A sum of squares for the XY model on a star with three arms

Each site has a spin ½ with Pauli matrices X, Y, Z, and a string is a product of these. Enclose the lowest eigenvalue E₀ of
  (a) H = 4X₁X₂ + X₁X₃ + X₁X₄ + 2Y₁Y₂ + 3Y₁Y₃ + 2Y₁Y₄
  (b) H = −4X₁X₂ − 4X₁X₃ − 4X₁X₄ − 3Y₁Y₂ − 3Y₁Y₃ − 3Y₁Y₄

Bounds are rounded outwards (lower ones down, upper ones up). Unless stated otherwise, percentages come from the rounded numbers as printed.

(a) Giving each term its own lowest eigenvalue, E₀ ≥ −13. The aim is to write the energy as a constant plus squares A†A, whose means cannot be negative. In A†A, two strings with real coefficients leave a cross term only if they commute, and a relative factor i reverses that. Take
  A₁ = 10 + 3X₁X₃ + 6Y₁Y₂ − 2X₂X₄ + Z₁Z₄ − 3Y₃Y₄
    A₁² = 159 + 60X₁X₃ + 120Y₁Y₂ − 40X₂X₄ + 20Z₁Z₄ − 60Y₃Y₄ − 12X₁X₂X₃X₄ − 36Y₁Y₂Y₃Y₄
  A₂ = 6X₁ + 4X₂ + X₄ + 3iZ₁Y₃ + 2iZ₁Y₄
    A₂†A₂ = 66 + 48X₁X₂ + 12X₁X₄ + 36Y₁Y₃ + 24Y₁Y₄ + 8X₂X₄ − 4Z₁Z₄ + 12Y₃Y₄
Let W = A₁² + 5A₂†A₂, and compare it with the energy term by term:
operator | coefficient in W | in 60H
X₁X₂ | 5·48 = 240 | 240
X₁X₃ | 60 | 60
X₁X₄ | 5·12 = 60 | 60
Y₁Y₂ | 120 | 120
Y₁Y₃ | 5·36 = 180 | 180
Y₁Y₄ | 5·24 = 120 | 120
X₂X₄ | −40 + 5·8 = 0 | 0
Z₁Z₄ | 20 + 5·(−4) = 0 | 0
Y₃Y₄ | −60 + 5·12 = 0 | 0
X₁X₂X₃X₄ | −12 | 0
Y₁Y₂Y₃Y₄ | −36 | 0
1 | 159 + 5·66 = 489 | 0
So 60H = W − 489 + 12X₁X₂X₃X₄ + 36Y₁Y₂Y₃Y₄. As ⟨W⟩ ≥ 0 and no string's mean exceeds 1 in size, E₀ ≥ (−489 − 12 − 36)/60 = −8.95.

For an upper bound, start from the uniform mixture with Y₁Y₂ = Y₁Y₃ = Y₁Y₄ = −1. With c = cos θ and s = sin θ, U = exp(iθG/2) has U†PU = cP + i·sPG if P anticommutes with G. Apply U in turn for
  G = Z₁X₂Y₃, c₁ = 4/5, s₁ = 3/5
  G = Z₁Y₂X₃, c₂ = 24/25, s₂ = 7/25
  G = Z₁Y₂X₄, c₃ = 40/41, s₃ = 9/41
Only products of the fixed strings have nonzero means in the starting state, so ⟨X₁X₂⟩ = −s₁ = −3/5, ⟨X₁X₃⟩ = −s₂c₃ = −56/205, ⟨X₁X₄⟩ = −c₂s₃ = −216/1025, ⟨Y₁Y₂⟩ = −c₂c₃ = −192/205, ⟨Y₁Y₃⟩ = −c₁c₃ = −32/41, ⟨Y₁Y₄⟩ = −c₁c₂ = −96/125. This gives ⟨H⟩ = 4·(−3/5) − 56/205 − 216/1025 + 2·(−192/205) + 3·(−32/41) + 2·(−96/125) ≤ −8.6345.

Hence −8.95 ≤ E₀ ≤ −8.6345, a gap of 3.7% of the trial energy's depth below the spectrum's mean (at 0). Numerically (uncertified) E₀ ≈ −8.8838, so the upper bound has 79% of the slack. Of the unrounded lower bound's slack in the ground state, in shares rounded to add up, the squares in turn hold 21%, 79%, and the leftover terms 0%.

(b) Term by term, E₀ ≥ −21. H is unchanged by the site permutations (2 3 4) and (2 3). Average the ground state over the group that these generate, and write ≃ between operators that then have equal means. Then H ≃ −12X₁X₂ − 9Y₁Y₂. Take
  A₁ = 4X₁X₃ − 9Y₁Y₃ + 2Y₁Y₄ − 8iZ₁Y₃X₄ + 3Y₂Y₃
    A₁†A₁ = 174 + 72Z₁Z₃ − 36Y₃Y₄ − 144X₁X₄ − 54Y₁Y₂ + 12Y₁Y₂Y₃Y₄ ≃ 174 + 72Z₁Z₂ − 36Y₂Y₃ − 144X₁X₂ − 54Y₁Y₂ + 12Y₁Y₂Y₃Y₄
  A₂ = 1 − 4X₁X₂ + iZ₁X₂Y₃ + iZ₁Y₂X₄ − 2Z₁Z₂ + 2X₂X₄
    A₂†A₂ = 27 − 8X₁X₂ − 8Z₁Z₂ − 8Y₁Y₃ − 16Y₁Y₂ − 16X₁X₄ + 4Y₂Y₃ ≃ 27 − 24X₁X₂ − 8Z₁Z₂ − 24Y₁Y₂ + 4Y₂Y₃
Let W = A₁†A₁ + 9A₂†A₂:
operator | in W | in 30H
X₁X₂ | −144 + 9·(−24) = −360 | −360
Y₁Y₂ | −54 + 9·(−24) = −270 | −270
Z₁Z₂ | 72 + 9·(−8) = 0 | 0
Y₂Y₃ | −36 + 9·4 = 0 | 0
Y₁Y₂Y₃Y₄ | 12 | 0
1 | 174 + 9·27 = 417 | 0
So 30H ≃ W − 417 − 12Y₁Y₂Y₃Y₄. Thus E₀ ≥ (−417 − 12)/30 = −143/10 = −14.3.

For an upper bound, start from the uniform mixture with X₁X₂ = X₁X₃ = X₁X₄ = 1. Apply U in turn for
  G = Z₁X₃Y₄, c₁ = 12/13, s₁ = −5/13
  G = Z₁Y₃X₄, c₂ = 12/13, s₂ = −5/13
  G = Z₁Y₂X₄, c₃ = 24/25, s₃ = −7/25
Then ⟨X₁X₂⟩ = c₁c₂ = 144/169, ⟨X₁X₃⟩ = c₁c₃ = 288/325, ⟨X₁X₄⟩ = c₂c₃ = 288/325, ⟨Y₁Y₂⟩ = −c₂s₃ = 84/325, ⟨Y₁Y₃⟩ = −s₂c₃ = 24/65, ⟨Y₁Y₄⟩ = −s₁ = 5/13. This gives ⟨H⟩ = −4·(144/169) − 4·(288/325) − 4·(288/325) − 3·(84/325) − 3·(24/65) − 3·(5/13) ≤ −13.5344.

Hence −14.3 ≤ E₀ ≤ −13.5344, a gap of 5.7% of the trial energy's depth below the spectrum's mean (at 0). Numerically E₀ ≈ −14.2111, so the upper bound has 88% of the slack. The squares hold 82%, 18%, and the leftover terms 0%.